Rydberg blockade on a 35-site patch of the honeycomb lattice, at detuning Δ = 0.5

35 atoms sit on a triangular grid of spacing 1 (dots are empty):
 .   .   1   2   .   .   .
   .   3   .   4   .   .   .
 .   .   5   6   .   .   .
   7   8   .   9  10   .   .
11   .  12  13   .  14  15
  16  17   .  18  19   .  20
21   .  22  23   .  24  25
  26  27   .  28  29   .   .
 .   .  30  31   .   .   .
   .  32   .  33   .   .   .
 .   .  34  35   .   .   .
A radius of 2.3 blockades 149 pairs. No such pair may be doubly excited. In units of half the Rabi frequency, H = −Σ σˣᵢ − Δk on the allowed configurations, where k counts excited atoms and Δ = 0.5. Bound the lowest energy E₀.

Bounds, including those on Hψ/ψ, ⟨k⟩ and the cliques' levels, are rounded outwards (lower ones down, upper ones up). Widths come from the printed bounds.

Keeping the blockade only inside the cliques {1…6}, {7,8,11,12,16,17}, {9,10,13}, {14,15,19,20,24,25}, {18,23,28,29}, {21,22,26,27}, {30…35} enlarges the space, which can only lower the energy. Each clique is then a superatom whose drive grows as √size, with lowest level −(0.5 + √(0.25 + 4×6))/2 > −2.713, −(0.5 + √(0.25 + 4×4))/2 > −2.266 and −(0.5 + √(0.25 + 4×3))/2 = −2, so E₀ ≥ −4×2.713 − 2×2.266 − 2 = −17.384.

Off-diagonal elements are ≤ 0, so E₀ ≥ min Hψ/ψ for any ψ > 0 (Barta). The N(k) configurations with k excitations leave at most F(k) atoms free to be excited. Take ψ = 0.5ᵏ. Then Hψ/ψ (last column) is lowest for an excited set that leaves the most free:
k | N | such a set | its free atoms | F | −k/0.5 − 0.5k − 0.5F ≥
0 | 1 | {} | {1…35} | 35 | −17.5
1 | 35 | {1} | {7…35} | 29 | −17
2 | 446 | {1,7} | {9,10,13,14,15,18…35} | 23 | −16.5
3 | 2613 | {1,7,21} | {9,10,13,14,15,18,19,20,23,24,25,28…35} | 19 | −17
4 | 7271 | {1,10,20,29} | {7,8,11,12,16,17,21,22,26,27,30,32,34,35} | 14 | −17
5 | 8985 | {1,10,20,29,34} | {7,8,11,12,16,17,21,22,26,27} | 10 | −17.5
6 | 4369 | {1,7,9,15,21,23} | {32,33,34,35} | 4 | −17
7 | 614 | {1,7,9,15,21,23,32} | {} | 0 | −17.5
So this ψ gives E₀ ≥ −17.50. From above, ψ = 0.45ᵏ weights the rows by N×0.2025ᵏ ≈ 1, 7.09, 18.3, 21.7, 12.2, 3.06, 0.301, 0.00857. The unrounded weights give ⟨k⟩ ≥ 2.745, so E₀ ≤ −(0.5 + 2/0.45)⟨k⟩ ≤ −13.57.

Now let ψ be any function of k. Barta gives E₀ ≥ −17.06 if every ratio r(k) = ψ(k+1)/ψ(k) has F(k)r(k) ≤ 17.06 − 0.5k − k/r(k−1). Rounding each down:
  r(0) = 17.06/35 → 0.4874
  r(1) = (17.06 − 0.5 − 1/0.4874)/29 → 0.5002
  r(2) = (17.06 − 1 − 2/0.5002)/23 → 0.5244
  r(3) = (17.06 − 1.5 − 3/0.5244)/19 → 0.5178
  r(4) = (17.06 − 2 − 4/0.5178)/14 → 0.5239
  r(5) = (17.06 − 2.5 − 5/0.5239)/10 → 0.5016
  r(6) = (17.06 − 3 − 6/0.5016)/4 → 0.5245
and finally 17.06 − 3.5 − 7/0.5245 ≈ 0.21 ≥ 0. This is a tridiagonal eigenproblem with squared off-diagonals (k+1)F(k) = 35, 58, 69, 76, 70, 60, 28. Rayleigh's upper bound replaces F(k) by its mean (k+1)N(k+1)/N(k), giving 35, 2²×446/35 ≈ 51.0, 3²×2613/446 ≈ 52.7, 4²×7271/2613 ≈ 44.5, 5²×8985/7271 ≈ 30.9, 6²×4369/8985 ≈ 17.5, 7²×614/4369 ≈ 6.89.

Barta's and Rayleigh's bounds, each optimized separately, with parameters counted after symmetry and widths relative to the 10.5644 that driving provably gains below −3.5:
  ψ(k), from the two tridiagonal eigenvalues (7 parameters): [−17.0564, −13.6205], 33%
  a factor per excited atom (19 parameters, 0.3 s): [−16.4969, −13.9894], 24%
  × a function of k (25 parameters, 1 s): [−15.6426, −14.0070], 15%
  × a factor per free atom (42 parameters, 1 s): [−14.4218, −14.0595], 3.4%
  eigenvector (all 24,334 configurations): [−14.0645, −14.0644]

Eigenvectors also give E₀ ≥ −13.3095 at Δ = 0.25 and −14.886 at 0.75. By concavity in Δ, the ground state's ⟨k⟩ lies between 4(14.0644 − 13.3095) = 3.0196 and 4(14.886 − 14.0644) = 3.2864.